The hyperfine ground state of an organic triplet with 11 nuclei

A spin 1, S₁, has H = Σ A S₁·I (model values, MHz) with 1 × ¹H (I = 1/2, A = 50), 2 × ¹H (I = 1/2, A = 24), 2 × ¹⁴N (I = 1, A = 8), 4 × ¹³C (I = 1/2, A = −10) and 2 × ¹H (I = 1/2, A = −30). Bound the lowest energy E₀.

Bounds are rounded outwards (lower ones down, upper ones up), term by term in the sums for δ. Errors come from the printed bounds.

E₀ is at least the sum of the minima of H's parts, and for spins a ≤ b a dot product lies between −a(b+1) and ab. Nucleus by nucleus, E₀ ≥ −50×(1/2)×(1 + 1) − 2×24×(1/2)×(1 + 1) − 2×8×1×(1 + 1) − 4×10×1×(1/2) − 2×30×1×(1/2) = −180.

Call the groups' total spins S₂ to S₆. A star of bonds has no sign problem, so by Perron–Frobenius the ground state has each at its largest size, K = 1/2 for S₂, 2×1/2 = 1 for S₃, 2×1 = 2 for S₄, 4×1/2 = 2 for S₅ and 2×1/2 = 1 for S₆. Lieb–Mattis gives its total spin, S = |1/2 + 1 + 2 − 2 − 1 − 1| = 1/2. The collinear state gives E₀ ≤ −1×(50×1/2 + 24×1 + 8×2 + 10×2 + 30×1) = −115, and group by group E₀ ≥ −50×(1/2)×(1 + 1) − 24×1×(1 + 1) − 8×1×(2 + 1) − 10×1×2 − 30×1×1 = −172.

Slice the couplings into nested layers, each with one coupling to a sum of spins S(…):
  26 S₁·S₂ ≥ −26×(1/2)×(1 + 1) = −26
  16 S₁·S(2,3) ≥ −16×1×(3/2 + 1) = −40
  8 S₁·S(2,3,4) ≥ −8×1×(7/2 + 1) = −36
  −10 S₁·S₅ ≥ −10×1×2 = −20
  −30 S₁·S₆ ≥ −30×1×1 = −30
So E₀ ≥ −152.

The negative couplings give at least −50, and the positive ones can be treated better. Split S₁ into 2 spins 1/2, and minimize each alone. For spin 1/2 and A > 0 the ground state has every group up and the central spin down, mixed with single flip-flops. Its energy is −ΣAK/2 − δ, where the secular equation reads δ = Σ A²K/(2ΣAK + 2δ − A). Here 2ΣAK = 130 and A²K = 50²×1/2 = 1250, 24²×1 = 576, 8²×2 = 128. The right side falls with δ, so upper and lower bounds alternate, starting from half the largest A:
  δ ≤ 25 gives δ ≥ 1250/130 + 576/156 + 128/172 ≥ 9.61 + 3.69 + 0.74 = 14.04
  δ ≥ 14.04 gives δ ≤ 1250/108.08 + 576/134.08 + 128/150.08 ≤ 11.57 + 4.3 + 0.86 = 16.73
  δ ≤ 16.73 gives δ ≥ 1250/113.46 + 576/139.46 + 128/155.46 ≥ 11.017 + 4.13 + 0.823 = 15.97
  δ ≥ 15.97 gives δ ≤ 1250/111.94 + 576/137.94 + 128/153.94 ≤ 11.167 + 4.176 + 0.832 = 16.175
So E₀ ≥ −50 − 2×(130/4 + 16.175) = −147.35.

From above, couple spins of sizes a and b to c (a ⊗ b → c), step by step. In a coupled state Sᵢ acts as gᵢS(X) (projection theorem), with g = 1 at first. Joining X to Y adds the energy G times the product S(X)·S(Y), where G = Σ A gᵢgⱼ over the bonds between them:
  Align S(1,6) to 2: g = 1/2, inner bonds −30×1 = −30.
  Align S(3,4) to 3: g = 1/3 for spin 1 and 2/3 for spin 2.
  S(1,6) with S₂, 2 ⊗ 1/2 → 3/2: product (3.75 − 6 − 0.75)/2 = −1.5, G = 50×(1/2) = 25, energy −37.5; g scales by (6 − 1.5)/3.75 = 6/5 and −1/5.
  S(1,2,6) with S₅, 3/2 ⊗ 2 → 7/2: product (15.75 − 3.75 − 6)/2 = 3, G = −10×(3/5) = −6, energy −18; g scales by (3.75 + 3)/15.75 = 3/7 and 4/7.
  S(1,2,5,6) with S(3,4), 7/2 ⊗ 3 → 1/2: product (0.75 − 15.75 − 12)/2 = −13.5, G = 24×(9/35)×(1/3) + 8×(9/35)×(2/3) = 24/7, energy −324/7.
So E₀ ≤ −30 − 37.5 − 18 − 324/7 = −1845/14, with S = 1/2.

Diagonalizing 203 states certifies −137.85 ≤ E₀ ≤ −137.84 MHz. Measured from the upper end, and relative to the 22.84 that it gains below the collinear state, the errors are 185% for nuclei, 150% for groups, 62% for layers, 42% for δ and 27% for the coupled state. At total Sᶻ = 1/2, ⟨Sᶻ⟩ ≈ 0.304 for S₁, −0.139 for S₂, −0.310 for S₃, −0.657 for S₄, 0.931 for S₅ and 0.372 for S₆, which add up to it apart from rounding.